Power iteration with two-sided bounds for two electrons on a graph of seven sites and 15 bonds

The bonds ⟨ij⟩ are 1–2, 1–3, 1–4, 2–3, 2–4, 3–4, 3–5, 3–6, 3–7, 4–5, 4–6, 4–7, 5–6, 5–7, 6–7. An up and a down electron hop with amplitude −t, and have energy U on the same site and V on bonded sites. Enclose the lowest eigenvalue E₀ for
  (a) t = 2; U = −4; V = 1
  (b) t = 2 on 1–2, 5–6, 5–7, 6–7, 3 on 1–3, 1–4, 2–3, 2–4, 3–4 and 1 elsewhere; U = −8; V = 3
  (c) t = 1; U = 3; V = −2

Bounds are rounded outwards (lower ones down, upper ones up). Percentages come from the rounded numbers as printed.

(a) Let ψ depend on the particles' sites, in the order named. No off-diagonal element is positive, so by Perron–Frobenius some ground state is nonnegative and has every symmetry. Up to the site permutations (5 6 7), (1 2), (3 4) and (5 6), and exchanging the electrons, the amplitudes (with their weights) are ψ₁ on [1,1] (2), ψ₂ on [1,2] (2), ψ₃ on [1,3] (8), ψ₄ on [1,5] (12), ψ₅ on [3,3] (2), ψ₆ on [3,4] (2), ψ₇ on [3,5] (12), ψ₈ on [5,5] (3), ψ₉ on [5,6] (6). The weight w counts the configurations that share an amplitude. H is symmetric for the squared norm Σ wψ², and ⟨H⟩ = Σ wψ(Hψ)/Σ wψ². On the amplitudes, H acts as
  (Hψ)₁ = −4ψ₁ − 4ψ₂ − 8ψ₃
  (Hψ)₂ = −4ψ₁ + ψ₂ − 8ψ₃
  (Hψ)₃ = −2ψ₁ − 2ψ₂ − 3ψ₃ − 6ψ₄ − 2ψ₅ − 2ψ₆
  (Hψ)₄ = −4ψ₃ − 6ψ₄ − 4ψ₇
  (Hψ)₅ = −8ψ₃ − 4ψ₅ − 4ψ₆ − 12ψ₇
  (Hψ)₆ = −8ψ₃ − 4ψ₅ + ψ₆ − 12ψ₇
  (Hψ)₇ = −4ψ₄ − 2ψ₅ − 2ψ₆ − 5ψ₇ − 2ψ₈ − 4ψ₉
  (Hψ)₈ = −8ψ₇ − 4ψ₈ − 8ψ₉
  (Hψ)₉ = −8ψ₇ − 4ψ₈ − 3ψ₉

For any positive ψ, E₀ lies between the least and the greatest ratio Hψ/ψ (Collatz–Wielandt), taken entry by entry. A well-chosen constant minus H amplifies the ground state. Apply −H repeatedly, removing common factors. Each row gives valid bounds, rounded outwards, with the first entry that sets each, and the best are kept:
ψ | Hψ | least ratio | greatest ratio
(1, 1, 1, 1, 1, 1, 1, 1, 1) | (−16, −11, −17, −14, −28, −23, −19, −20, −15) | −28.0000 (ψ₅) | −11.0000 (ψ₂)
(16, 11, 17, 14, 28, 23, 19, 20, 15) | (−244, −189, −291, −228, −568, −453, −353, −352, −277) | −20.2858 (ψ₅) | −15.2500 (ψ₁)
(244, 189, 291, 228, 568, 453, 353, 352, 277) | (−4060, −3115, −5149, −3944, −10648, −8383, −6531, −6448, −5063) | −18.7465 (ψ₅) | −16.4814 (ψ₂)
The last ψ has ⟨H⟩ = −88516642/4874830 ≤ −18.1578.

Hence −18.7465 ≤ E₀ ≤ −18.1578, a gap of 4.2% of the trial energy's depth below the best unsymmetrized configuration (at −4). Numerically (uncertified) E₀ ≈ −18.1954, so the lower bound has 94% of the slack.

(b) Now
  (Hψ)₁ = −8ψ₁ − 4ψ₂ − 12ψ₃
  (Hψ)₂ = −4ψ₁ + 3ψ₂ − 12ψ₃
  (Hψ)₃ = −3ψ₁ − 3ψ₂ − 2ψ₃ − 3ψ₄ − 3ψ₅ − 3ψ₆
  (Hψ)₄ = −2ψ₃ − 6ψ₄ − 6ψ₇
  (Hψ)₅ = −12ψ₃ − 8ψ₅ − 6ψ₆ − 6ψ₇
  (Hψ)₆ = −12ψ₃ − 6ψ₅ + 3ψ₆ − 6ψ₇
  (Hψ)₇ = −6ψ₄ − ψ₅ − ψ₆ − 4ψ₇ − ψ₈ − 2ψ₉
  (Hψ)₈ = −4ψ₇ − 8ψ₈ − 8ψ₉
  (Hψ)₉ = −4ψ₇ − 4ψ₈ − ψ₉

Apply −2 − H repeatedly:
ψ | Hψ | least ratio | greatest ratio
(1, 1, 1, 1, 1, 1, 1, 1, 1) | (−24, −13, −17, −14, −32, −21, −15, −20, −9) | −32.0000 (ψ₅) | −9.0000 (ψ₉)
(22, 11, 15, 12, 30, 19, 13, 18, 7) | (−400, −235, −312, −180, −612, −381, −205, −252, −131) | −21.3637 (ψ₂) | −14.0000 (ψ₈)
(356, 213, 282, 156, 552, 343, 179, 216, 117) | (−7084, −4169, −5424, −2574, −10932, −6741, −2997, −3380, −1697) | −19.8989 (ψ₁) | −14.5042 (ψ₉)
The last ψ has ⟨H⟩ = −50387218/2723734 ≤ −18.4993.

Hence −19.8989 ≤ E₀ ≤ −18.4993, a gap of 13% of the trial energy's depth below the best unsymmetrized configuration (at −8). Numerically E₀ ≈ −18.9476, so the lower bound has 68% of the slack.

(c) Now
  (Hψ)₁ = 3ψ₁ − 2ψ₂ − 4ψ₃
  (Hψ)₂ = −2ψ₁ − 2ψ₂ − 4ψ₃
  (Hψ)₃ = −ψ₁ − ψ₂ − 4ψ₃ − 3ψ₄ − ψ₅ − ψ₆
  (Hψ)₄ = −2ψ₃ − 3ψ₄ − 2ψ₇
  (Hψ)₅ = −4ψ₃ + 3ψ₅ − 2ψ₆ − 6ψ₇
  (Hψ)₆ = −4ψ₃ − 2ψ₅ − 2ψ₆ − 6ψ₇
  (Hψ)₇ = −2ψ₄ − ψ₅ − ψ₆ − 5ψ₇ − ψ₈ − 2ψ₉
  (Hψ)₈ = −4ψ₇ + 3ψ₈ − 4ψ₉
  (Hψ)₉ = −4ψ₇ − 2ψ₈ − 4ψ₉

Apply 2 − H repeatedly:
ψ | Hψ | least ratio | greatest ratio
(1, 1, 1, 1, 1, 1, 1, 1, 1) | (−3, −8, −11, −7, −9, −14, −12, −5, −10) | −14.0000 (ψ₆) | −3.0000 (ψ₁)
(5, 10, 13, 9, 11, 16, 14, 7, 12) | (−57, −82, −121, −81, −135, −190, −146, −83, −118) | −12.2728 (ψ₅) | −8.2000 (ψ₂)
(67, 102, 147, 99, 157, 222, 174, 97, 142) | (−591, −926, −1433, −939, −1605, −2390, −1828, −973, −1458) | −10.7658 (ψ₆) | −8.8208 (ψ₁)
The last ψ has ⟨H⟩ = −9976191/980659 ≤ −10.1729.

Hence −10.7658 ≤ E₀ ≤ −10.1729, a gap of 7.3% of the trial energy's depth below the best unsymmetrized configuration (at −2). Numerically E₀ ≈ −10.2191, so the lower bound has 92% of the slack.